Weighted clusters for the spin-1/2 XXZ model in a field on the J₁–J₂ honeycomb lattice, J = (1, 0.2), Δ = 2, h = 2

Spins 1/2 sit on the infinite J₁–J₂ honeycomb lattice. Its 2D cell has two sites (A1, A2), and A2(−1,0) is A2 shifted by (−1,0) cells. Each cell's nine bonds form two symmetry classes:
class 1, J₁ = 1: A1–A2, A1–A2(−1,0), A1–A2(0,−1) (first neighbours, making a connected net)
class 2, J₂ = 0.2: A1–A1(1,0), A1–A1(0,1), A1–A1(1,−1), A2–A2(1,0), A2–A2(0,1), A2–A2(1,−1) (second neighbours, making separate nets)
H = Σ J (SˣᵢSˣⱼ + SʸᵢSʸⱼ + Δ SᶻᵢSᶻⱼ) − h Σ Sᶻᵢ counts each bond once, with Δ = 2, h = 2 and ħ = 1. Bound the ground-state energy per site, e.

Bounds are rounded outwards (lower ones down, upper ones up). Gaps and percentages come from the printed numbers.

Let t₁, t₂ be the means of ⟨SˣSˣ + SʸSʸ⟩ over each class, z₁, z₂ those of ⟨SᶻSᶻ⟩ over each class and m that of ⟨Sᶻ⟩ over the sites. Then e = 1.5 t₁ + 0.6 t₂ + 3z₁ + 1.2 z₂ − 2m. Let each bond take the field (10/21)|J| from each end. One bond splits by its total Sᶻ, with levels −1, 0, 1/42, 41/42 in class 1; −0.2, 0, 1/210, 41/210 in class 2. Term by term, e ≥ −(3/2) × 1 − 3 × 0.2 = −2.1000.

Any state bounds e from above. These repeat a unit along the given cell vectors, perhaps with commuting or disjoint gates on top, so that interval arithmetic can evaluate them on the infinite lattice.
optimized unit | repeated by | e ≤
16 unentangled spins | (2,0) (2,−4) | −0.575 + 10⁻⁶
16 spins with 72 commuting gates exp(−iθSᶻSᶻ), one a bond, in local axes | (2,0) (2,−4) | −0.7010
one 16-site cluster | (3,−2) (1,2) | −0.7038
one 16-site cluster joined by four 4-site gates | (2,0) (2,−4) | −0.7262

For Anderson's cluster bound, spread one cell's total couplings, 3 for t₁, 1.2 for t₂, 6 for z₁, 2.4 for z₂ and −4 for m, over the matching terms in a cluster, to make an operator W. Averaged over its symmetry copies, ⟨W⟩ = 2e in the ground state, so e ≥ λ/2 for its lowest eigenvalue λ. The weights can be tuned, and other terms added with weights that cancel over equivalent places, since neither changes that average. These are six of 50 clusters tried with tuned weights, each the best trade-off of bound and simplicity in its size range, except III, picked as a weaker contrast:
I, A1 with three of its nine neighbours: A1, A2, A2(−1,0), A2(0,−1)
II, a class-1 bond with four of its twelve neighbours: A1, A2, A1(1,0), A1(0,1), A2(−1,0), A2(0,−1)
III, a class-2 triangle with three of its 15 neighbours: A1, A1(1,0), A1(1,−1), A2, A2(0,−1), A2(1,−1)
IV, A1 with seven of its nine neighbours and one further site: A1, A2, A2(−1,0), A2(0,−1), A1(−1,0), A1(0,−1), A2(−1,−1), A1(1,−1), A1(−1,1)
V, a class-2 triangle with nine of its 15 neighbours: A1, A1(1,0), A1(1,−1), A2, A2(0,−1), A2(1,−1), A1(0,1), A1(0,−1), A1(2,−1), A2(1,0), A2(−1,0), A2(1,−2)
VI, a class-1 bond with its twelve neighbours: A1, A2, A1(1,0), A1(0,1), A2(−1,0), A2(0,−1), A1(1,−1), A1(−1,1), A2(1,−1), A2(−1,1), A1(−1,0), A1(0,−1), A2(1,0), A2(0,1)

The table has certified lower bounds on e, with the number of free weights in brackets. The gap is from a row's best bound to the best trial state's energy, relative to that energy's magnitude, 0.7262.
cluster | sites | bonds by class | equal weights | tuned weights | added pair terms | added three-site terms | gap | seconds
I | 4 | 3+3 | −1.1395 | −0.8426 (1) | none free | none free | 16% | 0.2
II | 6 | 5+6 | −1.1183 | −0.7977 (5) | none free | −0.7957 (10) | 9.6% | 0.6
III | 6 | 6+6 | −0.9180 | none free | none free | none free | 26% | 0.2
IV | 9 | 9+12 | −0.9426 | −0.7840 (25) | −0.7824 (35) | −0.7765 (159) | 6.9% | 7
V | 12 | 12+18 | −0.9447 | −0.7700 (5) | −0.7688 (7) | −0.7669 (24) | 5.6% | 6
VI | 14 | 15+24 | −0.9318 | −0.7687 (23) | −0.7677 (41) | not run | 5.7% | 24
On V, tuned weights close 80% of the gap from −0.9447, added pair terms 0.55% and added three-site terms 0.87%. The 4 sites of I beat the 6 of III by 0.0754.

Number the sites of II from 1 to 6. Each row's terms share its weight evenly.
for | terms | equal weight | mean in a ground state of that W | tuned weight
t₁ | 1–2 | 0.6 | 0.011 | 0.647
t₁ | 1–5, 1–6, 2–3, 2–4 | 2.4 | −0.291 | 2.353
t₂ | 1–3, 1–4, 2–5, 2–6 | 0.8 | −0.018 | 0.737
t₂ | 3–4, 5–6 | 0.4 | 0.109 | 0.463
z₁ | 1–2 | 1.2 | 0.070 | 2.786
z₁ | 1–5, 1–6, 2–3, 2–4 | 4.8 | −0.195 | 3.214
z₂ | 1–3, 1–4, 2–5, 2–6 | 1.6 | −0.105 | 1.997
z₂ | 3–4, 5–6 | 0.8 | 0.141 | 0.403
m | 1, 2 | −4/3 | −0.280 | −2.767
m | 3, 4, 5, 6 | −8/3 | 0.390 | −1.233
Equal weights let m be −0.280 on site 1 but 0.390 on the equivalent site 3. Tuning gives these two terms the weights −1.4 and −0.31, and both means become 0.122 in a mixture of the tuned W's lowest states. For total Sᶻ = 0, 1, 2, 3, W's lowest levels are −1.5368, −1.5954, −1.5954, 0.1000, and no other sector goes below the least of them. With these rounded weights, interval Cholesky factorization proves W ≥ −1.5955, so e ≥ −0.7978. The table's −0.7977 comes from a separate certificate, with the weights tuned to seven decimals.

The best lower bound is the table's entry for V with added three-site terms, whose certificate isn't printed. So −0.7669 ≤ e ≤ −0.7262, which is 0.1512 to 0.1919 below the unentangled state's −0.575. Diagonalizing 14 sites with periods (2,−3) (1,2) gives an uncertified −0.7436.
uncertified mean | optimum of cluster V | best trial state | difference × coefficient in e
t₁ | −0.1979 | −0.1674 | 0.0458
t₂ | 0.0553 | 0.0313 | −0.0144
z₁ | −0.0937 | −0.0981 | −0.0132
z₂ | 0.0366 | 0.0419 | 0.0064
m | 0.1329 | 0.1250 | 0.0158
The last column adds up to 0.0404, which differs from cluster V's gap of 0.0407 owing to rounding.

Retuning cluster V, without added terms, at other values of h gives these bounds, beside some of its uncertified means:
h | e ≥ | m
0.5 | −0.6445 | 0.03
1 | −0.6708 | 0.07
1.5 | −0.7132 | 0.10
2.5 | −0.8442 | 0.16
3 | −0.9338 | 0.19
4 | −1.1602 | 0.25
Used as a trial state at another h, the original ground state has energy e + (−m)(h − 2), which can't be below that row's bound. Since e ≤ −0.7262, h = 3 gives m ≤ (−0.9338 + 0.7262)/(−1) ≤ 0.208 and h = 1 gives m ≥ (−0.6708 + 0.7262)/1 ≥ 0.055.